Free energy of a mixed-spin Heisenberg cluster of five sites

Quantum spins a, b, c of size 1 and d, e of size 5/2 have H = ΣJ S·S′ = 2 (a·b + d·e) + a·d + a·e + b·d + b·e + c·d + c·e. With ħ and Boltzmann's constant 1, bound F = −T ln Z at T = 5.

Bounds are rounded outwards (lower ones down, upper ones up), and the gaps between them come from the printed numbers.

There are 3³ × 6² = 972 states. With X = S(S + 1) = 2 and 35/4, the means mₙ of Hⁿ over them are m₁ = 0, m₂ = ΣJ²XX′/3 = (4×2² + 6×2×(35/4) + 4×(35/4)²)/3 = 1709/12 and, with five triangles, abd, abe, ade, bde and cde, m₃ = (2/3)ΣΠ(JX) − ΣJ³XX′/6 = (2/3)(2×70 + 3×1225/4) − (1499/2)/6 = 6971/12. Exact integer traces give the next ones as 6867509/144, 116615615/216, 41133950521/1728.

Adding angular momenta, 2 a·b ≥ −4, a·(d + e) ≥ −6, b·(d + e) ≥ −6, c·(d + e) ≥ −6 and 2 d·e ≥ −35/2, so H ≥ −79/2. Parallel spins give the ceiling 59/2.

Z/972 is the mean over the spectrum of φ(x) = exp(−(1/5)x), whose derivatives alternate in sign. A Gauss, Radau or Lobatto rule replaces the spectrum by a few weighted nodes with the same first K moments. It fixes none, one or both of those two ends as nodes, and the others are the roots of an orthogonal polynomial. By Hermite's remainder it overestimates Z if it has a node at −79/2, and otherwise underestimates it.
K = 2: Radau gives 0.083643 φ(−79/2) + 0.9164 φ(1709/474) ≈ 225.61 + 0.45, so F ≥ −61.501.
   Radau gives 0.85936 φ(−4.8277) + 0.14064 φ(59/2) ≈ 2.257 + 0.0004, so F ≤ −38.467.
K = 3: Lobatto gives 0.032656 φ(−79/2) + 0.8661 φ(−1.960) + 0.10128 φ(59/2) ≈ 88.08 + 1.28 + 0.0003, so F ≥ −56.861.
   Gauss, from the roots of 20508x² − 83652x − 2920681, gives 0.58423 φ(−10.067) + 0.4158 φ(14.15) ≈ 4.375 + 0.025, so F ≤ −41.804.
K = 4: Radau, from the roots of x² − 8.4773x − 126.56, gives 0.0089667 φ(−79/2) + 0.6555 φ(−7.783) + 0.3355 φ(16.26) ≈ 24.186 + 3.109 + 0.013, so F ≥ −50.933.
   Radau, from the roots of x² + 4.458x − 101.2, gives 0.43941 φ(−12.533) + 0.5148 φ(8.075) + 0.04577 φ(59/2) ≈ 5.389 + 0.102 + 0.0001, so F ≤ −42.912.
K = 5: Lobatto, from the roots of x² + 1.10067x − 107.783, gives 0.0029215 φ(−79/2) + 0.502886 φ(−10.9468) + 0.4558 φ(9.846) + 0.03839 φ(59/2) ≈ 7.8801 + 4.4905 + 0.0636 + 0.0001, so F ≥ −47.000.
   Gauss, from the roots of x³ − 10.49x² − 292.1x + 912.8, gives 0.32982 φ(−14.333) + 0.5240 φ(2.906) + 0.1462 φ(21.92) ≈ 5.797 + 0.293 + 0.002, so F ≤ −43.431.
K = 6: Radau, from the roots of x³ − 15.0509x² − 253.411x + 1490.23, gives 0.0009828 φ(−79/2) + 0.38899 φ(−13.068) + 0.4939 φ(4.915) + 0.1161 φ(23.20) ≈ 2.651 + 5.309 + 0.185 + 0.001, so F ≥ −44.885.
   Radau, from the roots of x³ + 2.52512x² − 234.066x − 404.160, gives 0.243439 φ(−15.7541) + 0.47123 φ(−1.717) + 0.25924 φ(14.95) + 0.026087 φ(59/2) ≈ 5.686 + 0.664 + 0.013 + 7×10⁻⁵, so F ≤ −43.649.

Twenty traces took 0.4 s. Gaps are relative to −T ln 972 − F, which is 9.35 at the last row's midpoint, and some odd K are skipped.
K | F ≥ | F ≤ | gap
6 | −44.885 | −43.649 | 13%
7 | −44.017 | −43.712 | 3.3%
8 | −43.826 | −43.739 | 0.93%
9 | −43.761 | −43.744 | 0.18%
10 | −43.7506 | −43.7465 | 0.044%
12 | −43.74709 | −43.74695 | 0.0015%
14 | −43.7469718 | −43.7469684 | 3.6×10⁻⁵%
For the lower bound at K = 6, the bond-by-bond floor −85/2 gives −45.204, and the floor −21.51 from a certified diagonalization gives −43.906.

The susceptibility has χT = tr M²e^(−H/T)/Z, with M = ΣSᶻ. The same rules bound that trace, on the spectrum weighted by M², and it is divided by the opposite bound on Z. The mean of M² over all states is ΣX/3 = 47/6, that of M²H is (2/9)ΣJXX′ = 2129/36, and higher powers of H give 319895/216, 11231251/432, 1753609109/2592, 81521887001/5184. With K = 12:
T | F ≥ | F ≤ | χT ≥ | χT ≤
20 | −140.854 | −140.853 | 5.375 | 5.376
10 | −74.652 | −74.651 | 3.856 | 3.857
5 | −43.748 | −43.746 | 2.426 | 2.427
5/2 | −30.23 | −30.13 | 1.43 | 1.61
5/4 | −31.11 | −24.48 | 0.004 | no useful bound